Order of two Bloch levels at Y in a rectangular lattice with plane group p2mg

A particle in the infinite continuum has H = −∇² + V, with

V = 0.4 C₁ + 0.4 C₂ − 0.2 C₃
C₁ = cos y
C₂ = sin x sin y
C₃ = cos 2y

The coordinates are the phases bᵢ·r of the cell's reciprocal basis, so ∇² = ∂x² + 0.5∂y², with energies in units of ħ²b₁²/2m. Reciprocal vectors G = (h, j) have integer entries, and |G|² = h² + 0.5j².

At Bloch vector k = (0, 1/2), sector A is even under (x, y) → (−x + π, y) and (x + π, −y). Sector B is even under (−x + π, y), and odd under (−x, −y). Bound their lowest levels, E_A and E_B, and Δ = E_B − E_A.

Bounds are rounded outwards (lower ones down, upper ones up). Percentages, and bounds on Δ for this V, come from the printed numbers.

Term by term V ≥ −(0.4×1 + 0.4×1 + 0.2×1) = −1, and subdividing the cell proves V ≥ v = −0.667.

Sector A has symmetrized waves of kinetic energy 0.125, 1.125, 1.125, …, of which eight are needed.

function | kinetic energy t | mean square
f₁ = cos(y/2) | 0.125 | 1/2
f₂ = sin x sin(y/2) | 1.125 | 1/4
f₃ = cos(3y/2) | 1.125 | 1/2
f₄ = sin x sin(3y/2) | 2.125 | 1/4
f₅ = cos(5y/2) | 3.125 | 1/2
f₆ = cos 2x cos(y/2) | 4.125 | 1/4
f₇ = sin x sin(5y/2) | 4.125 | 1/4
f₈ = cos 2x cos(3y/2) | 5.125 | 1/4

C₁f₁ = (1/2) f₁ + (1/2) f₃
C₂f₁ = (1/2) f₂ + (1/2) f₄
C₃f₁ = (1/2) f₃ + (1/2) f₅
Vf₁ = 0.2 f₁ + 0.2 f₂ + 0.1 f₃ + 0.2 f₄ − 0.1 f₅
C₁f₂ = −(1/2) f₂ + (1/2) f₄
C₂f₂ = (1/4) f₁ − (1/4) f₃ − (1/4) f₆ + (1/4) f₈
C₃f₂ = −(1/2) f₄ + (1/2) f₇
Vf₂ = 0.1 f₁ − 0.2 f₂ − 0.1 f₃ + 0.3 f₄ − 0.1 f₆ − 0.1 f₇ + 0.1 f₈

So f₁ has energy θ = 0.125 + 0.2 = 0.325, and squared couplings (after normalization) w₂ = 0.2²/2 = 0.02, w₃ = 0.1² = 0.01, w₄ = 0.2²/2 = 0.02 and w₅ = 0.1² = 0.01. Orthogonal to f₁ and f₂, H ≥ t + v ≥ 1.125 − 0.667 = 0.458. So E = 0.213 is a lower bound if the Schur complement of H − E on f₁ and f₂ is nonnegative. Each other function lowers that by at most the product of its couplings over t + v − E, which leaves 1/2 × [[a, b], [b, c]], with
a = 0.112 − 0.01/0.245 − 0.02/1.245 − 0.01/2.245 ≥ 0.0506
c = 0.356 − 0.01/0.245 − 0.045/1.245 − 0.01/3.245 − 0.005/4.245 ≥ 0.2747
|b| = |0.1 + 0.01/0.245 − 0.03/1.245| ≤ 0.1168
As a > 0 and ac ≥ b², E_A ≥ 0.213. From above, f₁ + u f₂ has energy (0.325 + 0.2 u + 0.4625 u²)/(1 + 0.5 u²), and u = −0.32 gives E_A ≤ 0.294.

Sector B starts at t = 0.125, 1.125, 1.125, …, of which seven are needed.

function | t | mean square
g₁ = sin(y/2) | 0.125 | 1/2
g₂ = sin x cos(y/2) | 1.125 | 1/4
g₃ = sin(3y/2) | 1.125 | 1/2
g₄ = sin x cos(3y/2) | 2.125 | 1/4
g₅ = sin(5y/2) | 3.125 | 1/2
g₆ = sin x cos(5y/2) | 4.125 | 1/4
g₇ = sin(7y/2) | 6.125 | 1/2

C₁g₁ = −(1/2) g₁ + (1/2) g₃
C₂g₁ = (1/2) g₂ − (1/2) g₄
C₃g₁ = −(1/2) g₃ + (1/2) g₅
Vg₁ = −0.2 g₁ + 0.2 g₂ + 0.3 g₃ − 0.2 g₄ − 0.1 g₅
C₁g₃ = (1/2) g₁ + (1/2) g₅
C₂g₃ = (1/2) g₂ − (1/2) g₆
C₃g₃ = −(1/2) g₁ + (1/2) g₇
Vg₃ = 0.3 g₁ + 0.2 g₂ + 0.2 g₅ − 0.2 g₆ − 0.1 g₇

Here θ = 0.125 − 0.2 = −0.075, and w₂ = 0.2²/2 = 0.02, w₃ = 0.3² = 0.09, w₄ = 0.2²/2 = 0.02 and w₅ = 0.1² = 0.01. Keeping g₁ and g₃, with E = −0.184 below 1.125 − 0.667:
a = 0.109 − 0.02/0.642 − 0.02/1.642 − 0.01/2.642 ≥ 0.0618
c = 1.309 − 0.02/0.642 − 0.04/2.642 − 0.02/3.642 − 0.01/5.642 ≥ 1.2554
|b| = |0.3 − 0.02/0.642 + 0.02/2.642| ≤ 0.2765
As a > 0 and ac ≥ b², E_B ≥ −0.184. From above, g₁ + u g₃ has energy (−0.075 + 0.6 u + 1.125 u²)/(1 + u²), and u = −0.24 gives E_B ≤ −0.145.

So far −0.478 ≤ Δ ≤ −0.358, which already puts B lower. Now let P project on a sector's n functions of least kinetic energy, listed above or not. Ritz's upper bound ignores the rest. Schur's lower bound keeps the couplings to them, but lowers V to −0.667 among them. Aronszajn's lowers W = V + 0.667 ≥ 0 to WP(PWP)⁻¹PW, and also bounds the second level, which Temple's inequality needs.

sector | n | Ritz (upper) | Schur | Aronszajn | Temple | (upper − best lower)/splitting | time
A | 1 | 0.33 | 0.19 | 0.20 | −0.13 | 30% | 5 ms
A | 3 | 0.274 | 0.261 | 0.262 | 0.232 | 2.8% | 4 ms
A | 7 | 0.26576 | 0.26548 | 0.26549 | 0.26349 | 0.062% | 3 ms
A | 16 | 0.26551992 | 0.26551987 | 0.26551987 | 0.26551889 | 1.2×10⁻⁵% | 4 ms
B | 1 | −0.07 | −0.25 | −0.21 | −0.34 | 32% | 3 ms
B | 3 | −0.153 | −0.175 | −0.173 | −0.190 | 4.6% | 3 ms
B | 7 | −0.16857 | −0.16878 | −0.16877 | −0.16949 | 0.046% | 3 ms
B | 16 | −0.16875226 | −0.16875230 | −0.16875230 | −0.16875265 | 9.2×10⁻⁶% | 4 ms

Hence −0.43427222 ≤ Δ ≤ −0.43427213, and B is lower. Among all the levels at this k (uncertified), E_A is band 2 and E_B is band 1.

First-order perturbation theory gives Δ = −0.4. Second order gives 0.325 − 0.03/1 − 0.02/2 − 0.01/3 ≈ 0.2817 for A, which is provably too high, by about 3.7% of |Δ|. For B it gives −0.075 − 0.11/1 − 0.02/2 − 0.01/3 ≈ −0.1983, which is provably too low, by about 6.8% of |Δ|.

By Hellmann–Feynman, ⟨C⟩ is a level's slope in that term's amplitude. The means in the converged states are uncertified, and the last column is proved.

term | mean in f₁ | in state A | in g₁ | in state B | Δ without the term
C₁ | 1/2 | 0.28 | −1/2 | −0.70 | [−0.000001, 0.000001]
C₂ | 0 | −0.20 | 0 | −0.08 | [−0.460, −0.459]
C₃ | 0 | −0.12 | 0 | 0.25 | [−0.359, −0.358]